Bounds on BeLiH⁶⁺ (line with spacings R and 3R/2, R = 1 bohr) carried over from other molecules

Two electrons move in the continuum around fixed nuclei: Be, H and Li lie on a line in that order, with spacings R and 3R/2, where R = 1. In atomic units Ĥ = h₁ + h₂ + 1/r₁₂, with h = −∇²/2 − 4/r_Be − 1/r_H − 3/r_Li. Energies omit the nuclear repulsion, 4/1 + 3/1.5 + 12/2.5 = 10.8. The point group is C∞v, of whose rotations about the z axis only multiples of 45° are used to sort the states. How well do certified results for other charges and sizes bound the energy E of its lowest singlet and triplet, with no new integral?

Bounds are rounded outwards (lower ones down, upper ones up), with L/κ and its weighted sum rounded down. Percentages come from the printed numbers.

Let another molecule have the certified lower bound L, and fit on some of these centres when enlarged κ times. Scaling gives κT − ΣZ/r + 1/r₁₂ ≥ L/κ with its charges Z, where T is the kinetic energy. From a library of solved molecules of comparable charge and size, a linear program picks some, with weights w that use no more repulsion than Ĥ has (Σw ≤ 1), and leave a share t = 1 − Σwκ ≥ 0 of T. If charges totalling z are still missing, they and tT are bounded like a hydrogenic atom, which costs z²/t for singlets and 5z²/(8t) for triplets. Then E is at least Σ wL/κ less that cost. Each row names a molecule, its charges and the centres that it is put on, and κ is the first two centres' distance here over that in the molecule (rounded up if irrational).

singlets of diatomics | L | κ | Z at Be | Z at H | Z at Li | L/κ | w
Be₂⁶⁺ (4, 4) on Be, H | −23.854 | 1/1 = 1 | 4 | 4 | 0 | −23.854 | 0.25
Be₂⁶⁺ (4, 4) on Be, Li | −18.805 | 2.5/2.5 = 1 | 4 | 0 | 4 | −18.805 | 0.75
weighted sum |  | 1 | 4 | 1 | 3 | −20.0673 | 1

No charge is missing, so E ≥ −20.0673.

singlets of up to three centres | L | κ | Z at Be | Z at H | Z at Li | L/κ | w
BeHe₂⁶⁺ (4, 2, 2) on Be, H, Li | −19.462 | 1/1 = 1 | 4 | 2 | 2 | −19.462 | 0.5
Be₂⁶⁺ (4, 4) on Be, Li | −18.805 | 2.5/2.5 = 1 | 4 | 0 | 4 | −18.805 | 0.5
weighted sum |  | 1 | 4 | 1 | 3 | −19.1335 | 1

No charge is missing, so E ≥ −19.1335. From above, the library's best singlet trial function for this shape, that of BeHeH⁵⁺ (4, 1, 2) on Be, H, Li, with κ = 1, has T ≤ 13.560, 1/r₁₂ ≤ 2.175 and Σ1/r ≥ 7.330 at Be, 2.086 at H and 0.813 at Li, so E ≤ 13.560 + (2.175 − 4·7.330 − 2.086 − 3·0.813) ≤ −18.110.

triplets of diatomics | L | κ | Z at Be | Z at H | Z at Li | L/κ | w
Be₂⁶⁺ (4, 4) on Be, H | −22.842 | 1/1 = 1 | 4 | 4 | 0 | −22.842 | 0.25
Be₂⁶⁺ (4, 4) on Be, Li | −18.805 | 2.5/2.5 = 1 | 4 | 0 | 4 | −18.805 | 0.75
weighted sum |  | 1 | 4 | 1 | 3 | −19.8143 | 1

No charge is missing, so E ≥ −19.8143.

triplets of up to three centres | L | κ | Z at Be | Z at H | Z at Li | L/κ | w
Li₂He⁶⁺ (3, 2, 3) on Be, H, Li | −14.622 | 1/1 = 1 | 3 | 2 | 3 | −14.622 | 0.5
BLi⁶⁺ (5, 3) on Be, Li | −19.815 | 2.5/2.5 = 1 | 5 | 0 | 3 | −19.815 | 0.5
weighted sum |  | 1 | 4 | 1 | 3 | −17.2185 | 1

No charge is missing, so E ≥ −17.2185. From above, the library's best triplet trial function for this shape, that of LiHeH⁴⁺ (3, 1, 2) on Be, H, Li, with κ = 0.8, has T ≤ 6.327, 1/r₁₂ ≤ 0.364 and Σ1/r ≥ 3.346 at Be, 1.483 at H and 2.177 at Li, so E ≤ 6.327/0.8² + (0.364 − 4·3.346 − 1.483 − 3·2.177)/0.8 ≤ −16.406.

Solving this system directly shows the losses. In brackets is each bound's distance from the direct upper bound, relative to the ionization energy (the ion's ground energy, from a separate trial function, less this level's upper bound: −10.222 + 18.118 = 7.896 for ¹Σ⁺, −10.222 + 16.615 = 6.393 for ³Σ⁺):

spin | direct enclosure | direct, without electron repulsion | carried lower bounds | carried upper bound
singlet | [−18.1181207, −18.1181033] | −20.446 (29%) | −20.0673 (25%), −19.1335 (13%) | −18.110 (0.10%)
triplet | [−16.6159431, −16.6159070] | −17.043 (6.7%) | −19.8143 (50%), −17.2185 (9.4%) | −16.406 (3.3%)

The carried bounds alone put the triplet at least 0.8915 above the singlet.